Intermediate Hamiltonians for the Gaussian well

In the continuum in three dimensions, H = −∇² + V(r) (ħ = 1, mass ½), with V(r) = −150e^(−r²). Bound the lowest level E with ℓ = 0 and with ℓ = 1, by splitting off a solvable Coulomb Hamiltonian H₀ and projecting the rest on N functions. Errors, in brackets, are relative to the binding energy.

Bounds are rounded outwards (lower ones down, upper ones up), and the Sturmians' κ and Z in the safe direction. Errors come from the printed numbers.

Write H = H₀ + W with W > 0. By Cauchy–Schwarz, W ≥ Σ|i⟩(B⁻¹)ᵢⱼ⟨j| for any N functions, where Bᵢⱼ = ⟨i|1/W|j⟩. Bazley takes H₀'s lowest eigenstates, so the levels are bounded below by those of an N×N matrix, but capped at the first level of H₀ that is left out. Ritz's upper bound uses ⟨i|W|j⟩ in place of B⁻¹. Integrals and eigenvalues are enclosed in interval arithmetic, and errors are measured from the middle of a validated node count's interval. The tables give that matrix's lowest eigenvalue, the cap, and the resulting bounds.

For ℓ = 0, −115.166412 < E < −115.166411, and the next level is between −74.113 and −74.112. The base potential −69/r leaves W = 69/r − 150e^(−r²). H₀'s levels begin −4761/4, −4761/16 and −529/4, and its first two reduced radial functions are r e^(−69r/2) and (1 − 69r/4)r e^(−69r/4). In the first, ⟨1/W⟩ ≈ 0.000724267, whose inverse 1380.71 replaces ⟨W⟩ ≈ 2230.88. For N = 2, with normalized functions, B ≈ [[0.000724267, −0.000347441], [−0.000347441, 0.00461093]] and B⁻¹ ≈ [[1432.49, 107.940], [107.940, 225.009]].
N | matrix's lowest | cap | lower | Ritz | lower, next level
1 | 190.5 | −4761/16 | −298 (159%) | 1041 (1000%) | −298 (302%)
2 | −106.01 | −529/4 | −133 (15%) | −70 (39%) | −132.3 (79%)
3 | −116.63 | −4761/64 | −116.7 (1.3%) | −114.46 (0.61%) | −78.5 (5.9%)
4 | −116.045 | −47.61 | −116.05 (0.77%) | −114.75 (0.36%) | −76.5 (3.2%)
6 | −115.783 | −4761/196 | −115.79 (0.54%) | −114.84 (0.28%) | −74.89 (1.0%)
The cap sets the lower bound on E at N = 1 and 2.

The deeper base −150/r, tuned for N = 6, has the levels −5625, −5625/4 and −625. In its lowest state, ⟨1/W⟩ ≈ 0.0001370072, whose inverse 7298.89 replaces ⟨W⟩ ≈ 11100.1. For N = 2, with normalized functions, B ≈ [[0.0001370072, −0.00005342787], [−0.00005342787, 0.0005882301]] and B⁻¹ ≈ [[7566.90, 687.288], [687.288, 1762.44]].
N | matrix's lowest | cap | lower | Ritz | lower, next level
1 | 1673.9 | −5625/4 | −1407 (1120%) | 5476 (4850%) | −1407 (1800%)
2 | 99.8 | −625 | −625 (443%) | 204 (277%) | −625 (743%)
3 | −77.9 | −5625/16 | −352 (206%) | −59 (49%) | −352 (375%)
4 | −111.44 | −225 | −225 (95%) | −107.8 (6.4%) | −225 (204%)
6 | −115.368 | −5625/49 | −115.37 (0.18%) | −115.03 (0.12%) | −114.8 (55%)
The cap sets the lower bound on E at N = 1, 2, 3 and 4.

Bound Coulomb states are not complete, but the Sturmians Sₙ, which are r e^(−κr) times Laguerre polynomials orthonormal in the weight 1/r, are. With a base −Z/r, they make H₀ + κ² diagonal, with entries 2κ(n + 1) − Z for n = 0, 1, …. Projecting W on Sₙ/r then proves E ≥ −κ² if that diagonal plus B⁻¹ is positive, and no omitted entry is negative. Any Z ≥ 65 keeps W positive, and Z is taken about as large as the omitted entries allow. The Ritz column uses its own κ, at which −κ² is its result. For N = 1, κ = 17.3 and Z = 69 give the entries −34.4 and 0.2, and B⁻¹ ≈ 59.7146 lifts the first to 25. For N = 2, κ = 11.5 and Z = 69 give the entries −46, −23 and 0. Then B ≈ [[0.01837203, −0.003951841], [−0.003951841, 0.02653073]], and the sum [[10.2322, 8.37598], [8.37598, 15.9398]] has determinant 93.
N | κ | Z | lower | Sturmian Ritz | time
1 | 17.3 | 69 | −300 (160%) | −70 (39%) | 80 ms
2 | 11.5 | 69 | −133 (15%) | −104 (9.7%) | 0.2 s
3 | 10.7341 | 85 | −115.221 (0.047%) | −114.0 (1.0%) | 0.4 s
4 | 10.73192 | 107 | −115.1742 (0.0068%) | −115.146 (0.018%) | 0.5 s
6 | 10.7315658 | 150 | −115.166505 (0.000081%) | −115.16595 (0.00040%) | 0.9 s
From below, three Sturmians beat the best result with six bound states.

For ℓ = 1, −93.2882311 < E < −93.2882310, and the next level is between −55.68 and −55.67. With the base −69/r, H₀'s levels begin −4761/16, −529/4 and −4761/64, and its first two reduced radial functions are r²e^(−69r/4) and (1 − 23r/4)r²e^(−23r/2). In the first, ⟨1/W⟩ ≈ 0.00348398, whose inverse 287.028 replaces ⟨W⟩ ≈ 448.819. For N = 2, with normalized functions, B ≈ [[0.003483983, −0.002769415], [−0.002769415, 0.02665342]] and B⁻¹ ≈ [[312.869, 32.5085], [32.5085, 40.8964]].
N | matrix's lowest | cap | lower | Ritz | lower, next level
1 | −10.53 | −529/4 | −132.3 (42%) | 152 (263%) | −132.3 (138%)
2 | −100.48 | −4761/64 | −100.5 (7.7%) | −84.4 (9.5%) | −74.4 (34%)
3 | −96.05 | −47.61 | −96.1 (3.0%) | −92.1 (1.3%) | −60.6 (8.8%)
4 | −94.59 | −529/16 | −94.6 (1.4%) | −92.85 (0.47%) | −60.4 (8.5%)
6 | −93.911 | −4761/256 | −93.92 (0.68%) | −93.11 (0.19%) | −59.5 (6.9%)
The cap sets the lower bound on E at N = 1.

The deeper base −150/r, tuned for N = 6, has the levels −5625/4, −625 and −5625/16. In its lowest state, ⟨1/W⟩ ≈ 0.000483267, whose inverse 2069.25 replaces ⟨W⟩ ≈ 2663.30. For N = 2, with normalized functions, B ≈ [[0.000483267, −0.000192353], [−0.000192353, 0.00136568]] and B⁻¹ ≈ [[2192.14, 308.759], [308.759, 775.724]].
N | matrix's lowest | cap | lower | Ritz | lower, next level
1 | 663.0 | −625 | −625 (570%) | 1258 (1450%) | −625 (1020%)
2 | 25.4 | −5625/16 | −352 (277%) | 76 (181%) | −352 (532%)
3 | −75.43 | −225 | −225 (141%) | −64.9 (30%) | −225 (304%)
4 | −92.649 | −625/4 | −156.3 (68%) | −91.7 (1.7%) | −157 (182%)
6 | −93.28977 | −5625/64 | −93.2898 (0.0017%) | −93.2806 (0.0082%) | −87.9 (58%)
The cap sets the lower bound on E at N = 1, 2, 3 and 4.

With Sturmians, the entries are 2κ(n + 2) − Z. For N = 1, κ = 11.5 and Z = 69 give the entries −23 and 0, and B⁻¹ ≈ 40.2943 lifts the first to 17. For N = 2, κ = 9.6682 and Z = 77.3 give the entries −38.6272, −19.2908 and 0.0456. Then B ≈ [[0.0224741, −0.00786081], [−0.00786081, 0.0337368]], and the sum [[9.81655, 11.2876], [11.2876, 12.9805]] has determinant 0.014.
N | κ | Z | lower | Sturmian Ritz | time
1 | 11.5 | 69 | −132.3 (42%) | −67.4 (28%) | 90 ms
2 | 9.6682 | 77.3 | −93.48 (0.21%) | −88.9 (4.7%) | 0.2 s
3 | 9.6613 | 96 | −93.341 (0.057%) | −93.16 (0.14%) | 0.4 s
4 | 9.65878 | 115 | −93.2921 (0.0041%) | −93.17 (0.13%) | 0.5 s
6 | 9.6585876 | 154 | −93.288315 (0.000090%) | −93.2843 (0.0042%) | 0.6 s
From below, six Sturmians beat the best result with six bound states.